The Se–H midpoint density in triplet SeH⁺ from energy bounds alone

SeH⁺ has a bond of 1.49 Å, with z pointing from Se to H. Ĥ is the Coulomb Hamiltonian of 6 electrons (28 more are frozen) in 9 orbitals: 7σ² 8σ² 4π² of Hartree–Fock (ROHF) in cc-pVTZ, and the 5 virtual combinations with the largest summed exchange integrals with them. Its rounded integrals define a finite-basis problem, not the continuum one. Energies are in mEh, with totals counted from E(ROHF) = −2400.131 Eh. The spin-averaged Fock levels are 7σ −1207 (87% on Se), 8σ −819 (69% on Se), 4π −517 (100% on Se), 9σ 312, 5π 656 and 2δ 699. Percentages are uncertified weights of orbitals on atoms and, below, of vectors in excitations i → a of the ROHF determinant (only the largest are listed).

ψ is the lowest of 852 ³A₂ states (in C₂v), and A is the Se–H midpoint density, the density of all electrons halfway between those nuclei (in a₀⁻³). Operators are projected on these states. Enclose ⟨A⟩ in ψ from the concavity of the lowest energy of Ĥ + λA, using a sharp floor under the second level and these trial states, found anew at each λ in fixed orbitals: configuration interaction truncated by excitation rank. Bounds are rounded outwards. Widths are taken from the printed bounds; other table entries, intermediate steps and diagnostics use unrounded values.

As exceptions, the worked example's bounds on ⟨A⟩, its δ, each λ* and ratios quoted in the text come from the printed numbers. The Ritz bound U is rounded up, and Temple's L down.

Shell by shell, ROHF gives 0.04501 (frozen electrons) + 2×0.04524 (7σ) + 2×0.03678 (8σ) ≈ 0.2090. A's spectrum lies between A₋ = 0.045 and A₊ = 0.212. With ψ as a trial state, the lowest ³A₂ level of Ĥ + λ(A − 0.209) obeys E₀(λ) ≤ E₀(0) + λ(⟨A⟩ − 0.209). So ⟨A⟩ is enclosed by a Ritz bound U ≥ E₀(0) and Temple's L = E − σ²/(β − E) ≤ E₀(±λ), where E and σ are a trial state's mean energy and spread. β is the second level (at λ = 0, 93% 8σ → 9σ) rounded down, and is proved by an untimed Cholesky factorization after lifting the lowest state. λ is in mEh per a₀⁻³.

CISDT (398 functions) has U = −60.77. At λ = 2000, L = −65.988 − 40.259²/(523 + 65.988) ≈ −68.74, so ⟨A⟩ ≥ 0.209 + (−68.74 + 60.77)/2000 ≈ 0.2050. At λ = −2000, L = −58.292 − 35.240²/(706 + 58.292) ≈ −59.92, so ⟨A⟩ ≤ 0.209 + (−60.77 + 59.92)/2000 ≈ 0.2086.
λ | E | σ | β | L | ⟨A⟩
−10000 | −61.97 | 29.6 | 788 | −63.00 | ≤ 0.2093
−5000 | −57.81 | 32.6 | 762 | −59.11 | ≤ 0.2087
−2000 | −58.29 | 35.2 | 706 | −59.92 | ≤ 0.2086
−1000 | −59.26 | 36.3 | 672 | −61.06 | ≤ 0.2093
−500 | −59.94 | 36.9 | 652 | −61.85 | ≤ 0.2112
0 | −60.77 | 37.5 | 629 | −62.81 | –
500 | −61.77 | 38.1 | 605 | −63.95 | ≥ 0.2026
1000 | −62.96 | 38.8 | 579 | −65.31 | ≥ 0.2044
2000 | −65.99 | 40.3 | 523 | −68.74 | ≥ 0.2050
5000 | −82.78 | 46.0 | 327 | −87.95 | ≥ 0.2035
10000 | −176.30 | 64.7 | −51 | −209.72 | ≥ 0.1941

Summed over excited states, the uncertified curvature −E₀″(0) is χ = 2×0.00829²/839 (69% 8σ → 9σ) + 2×0.00966²/1044 (45% 7σ → 9σ) + 2×0.00434²/1079 (45% 4π → 5π) + 2×0.00773²/1226 (68% 7σ → 9σ) + … ≈ 6.78×10⁻⁷. If the uncertainty δ = U − L(0) = 2.04 and χ stayed constant, ±λ would give a width of 2δ/λ + χλ, which is least, 0.0033, at λ* = √(4.08/(6.78×10⁻⁷)) ≈ 2500. Of the actual 0.0036, rounding aside, about 51% comes from the errors of L, 39% from curvature and the rest from the error of U. Upper bounds E cannot replace L: doing so at λ = ±50 would claim [0.207157, 0.207190], and miss the true 0.207138.

For each trial space, trying round λ in a range set by λ*, the excitation gap and A's spread, and with the width in units of 0.00190, the distance from ROHF's 0.20904 to the uncertified true 0.20714:
trial | dimension | ms each | δ | λ* | best λ tried | lower | upper | width
ROHF | 1 | <0.1 | 190 | 24000 | 5000, −20000 | 0.131 | A₊ | 43
CIS | 15 | 0.3 | 160 | 22000 | 5000, −50000 | 0.148 | A₊ | 34
CISD | 108 | 1 | 7.0 | 4500 | 2000, −5000 | 0.2018 | 0.2095 | 4.1
CISDT | 398 | 13 | 2.0 | 2500 | ±2000 | 0.2050 | 0.2086 | 1.9
CISDTQ | 720 | 65 | 0.017 | 220 | ±200 | 0.20698 | 0.20729 | 0.16
CISDTQ5 | 840 | 99 | 0.0018 | 73 | ±100 | 0.20708 | 0.20719 | 0.058

From CISDT to CISDTQ5, δ shrinks 1100-fold and the width 33-fold. The ROHF value, 0.209045, is first excluded by CISDT, and CISDTQ5 proves that correlation in this space lowers ⟨A⟩ by 0.00185 to 0.00197 a₀⁻³. Of the uncertified shift, −0.00190, changes of occupation (chiefly 7σ −0.019, 8σ −0.025, 9σ +0.020, 5π +0.014 and 2δ +0.015) supply −0.00177. The other −0.00013 is off-diagonal, A_pq times the density matrix, with its largest terms from 7σ–9σ (2×0.00779×(−0.0135) ≈ −0.00021), 7σ–8σ (2×0.0408×0.00172 ≈ 0.00014) and 8σ–9σ (2×0.00702×(−0.00486) ≈ −6.8×10⁻⁵).

Varying Se–H, with new orbitals but λ kept near its best value above, CISDTQ5 gives:
Se–H | ROHF value | β − U | δ | λ | lower | upper
1.30 Å | 0.3042 | 847 | 0.0012 | ±50 | 0.302433 | 0.302508
1.49 Å | 0.209 | 690 | 0.0018 | ±100 | 0.20708 | 0.20719
1.70 Å | 0.1533 | 564 | 0.0024 | ±50 | 0.15120 | 0.15135
2.00 Å | 0.1027 | 449 | 0.0034 | ±100 | 0.10062 | 0.10083
2.40 Å | 0.0593 | 374 | 0.0045 | ±100 | 0.05768 | 0.05789

So ⟨A⟩ falls at each step from 1.30 Å to 2.40 Å.